Quenched free energy of a disordered three-leg Ising ladder

Ising spins ± sit on an infinite three-leg ladder. A step adds a row of three, with weight x for each equal pair along a leg, u if its first two spins are equal and v if its last two are. Steps are independently of type A with v = 1, B with v = 4 or C with v = 3, with probabilities 1/2, 1/4 and 1/4, and x = 4 and u = 2 throughout. Bound γ = lim ⟨ln Z⟩/N = −βf per step.

Bounds are rounded outwards (lower ones down, upper ones up), as are the least and greatest ratios below. Gaps come from the printed numbers.

The state is the last row up to reversal of all spins, +++, ++−, +−− or +−+. From the old state (row) to the new (column), the transfer matrices are A = [130 40 20 20; 40 130 20 20; 40 40 65 20; 40 40 20 65], B = [520 40 80 20; 160 130 80 20; 160 40 260 20; 160 40 80 65] and C = [390 40 60 20; 120 130 60 20; 120 40 195 20; 120 40 60 65].

By Jensen, averaging Z itself bounds γ from above: (1/2)A + (1/4)B + (1/4)C = [1170 160 180 80; 360 520 180 80; 360 160 585 80; 360 160 180 260]/4 has top eigenvalue 351.8713, so γ ≤ 5.8633. Multiplying each type's matrix by some c > 0 only adds ⟨ln c⟩ to γ, but can improve this annealed bound (Morita). Annealing shifts the types' frequencies to 0.262, 0.417 and 0.321, and c = (9, 3, 4) counters that. It gives [5460 1000 840 500; 1680 3250 840 500; 1680 1000 2730 500; 1680 1000 840 1625]/4, with eigenvalue 1732.3173, and subtracting (1/2) ln 9 + (1/4) ln 3 + (1/4) ln 4 leaves γ ≤ 5.7374. Such weights on runs of 2 and 3 steps give 5.737031 and 5.737001. From below, ln Z is convex in the entries' logarithms, so each entry may be replaced by its geometric mean: [241.9573 40 37.22419 20; 74.44839 130 37.22419 20; 74.44839 40 120.9786 20; 74.44839 40 37.22419 65] has eigenvalue 300.4747, and γ ≥ 5.7053.

End the product of matrices with the column e = (2, 1, 1, 1), which doesn't change γ. A step M after the k steps W multiplies Z by a weighted mean of the ratios of WMe's components to We's, whatever came earlier. So the mean logarithms of the least and greatest ratio bound γ.
k = 0: Ae = (340, 250, 205, 205): 170 to 250; Be = (1180, 550, 640, 505): 505 to 640; Ce = (900, 450, 495, 405): 405 to 495. So (1/2) ln 170 + (1/4) ln 505 + (1/4) ln 405 ≤ γ ≤ (1/2) ln 250 + (1/4) ln 640 + (1/4) ln 495, or 5.625 ≤ γ ≤ 5.928.
k = 1: AAe = (62400, 54300, 41025, 41025): 3120/17 to 1086/5; ABe = (198300, 141600, 120900, 114825): 560.121 to 589.757; ACe = (153000, 112500, 94275, 90225): 440.121 to 459.879; BAe = (207300, 107400, 121800, 94125): 175.677 to 2148/11; BBe = (696900, 321600, 387300, 294825): 583.811 to 605.157; BCe = (533700, 250200, 298800, 227925): 451.336 to 3735/8; CAe = (159000, 89700, 94875, 76425): 530/3 to 598/3; CBe = (530700, 261600, 298500, 234825): 579.814 to 603.031; CCe = (406800, 204300, 230625, 182025): 4045/9 to 5125/11. The unrounded ratios give 5.707 ≤ γ ≤ 5.799.

Gaps are relative to the plain annealed bound's excess over the last row's midpoint, 0.126.
k | sequences | γ ≥ | γ ≤ | gap | time
1 | 9 | 5.707 | 5.799 | 73% | <0.01 s
2 | 27 | 5.727 | 5.759 | 25% | <0.01 s
3 | 81 | 5.733 | 5.746 | 10% | <0.01 s
4 | 243 | 5.7355 | 5.7402 | 3.7% | <0.01 s
5 | 729 | 5.7364 | 5.7383 | 1.5% | <0.01 s
6 | 2,187 | 5.73676 | 5.73749 | 0.58% | 0.02 s
7 | 6,561 | 5.73690 | 5.73719 | 0.23% | 0.04 s
8 | 19,683 | 5.73696 | 5.73708 | 0.095% | 0.1 s
10 | 177,147 | 5.736990 | 5.737008 | 0.014% | 1 s

The periodic chain ABCA grows at 5.7305 per step, below γ. Long pure stretches, with eigenvalues (255 + 15√89)/2, 592.0202 and 453.7920, give 5.7701, above γ.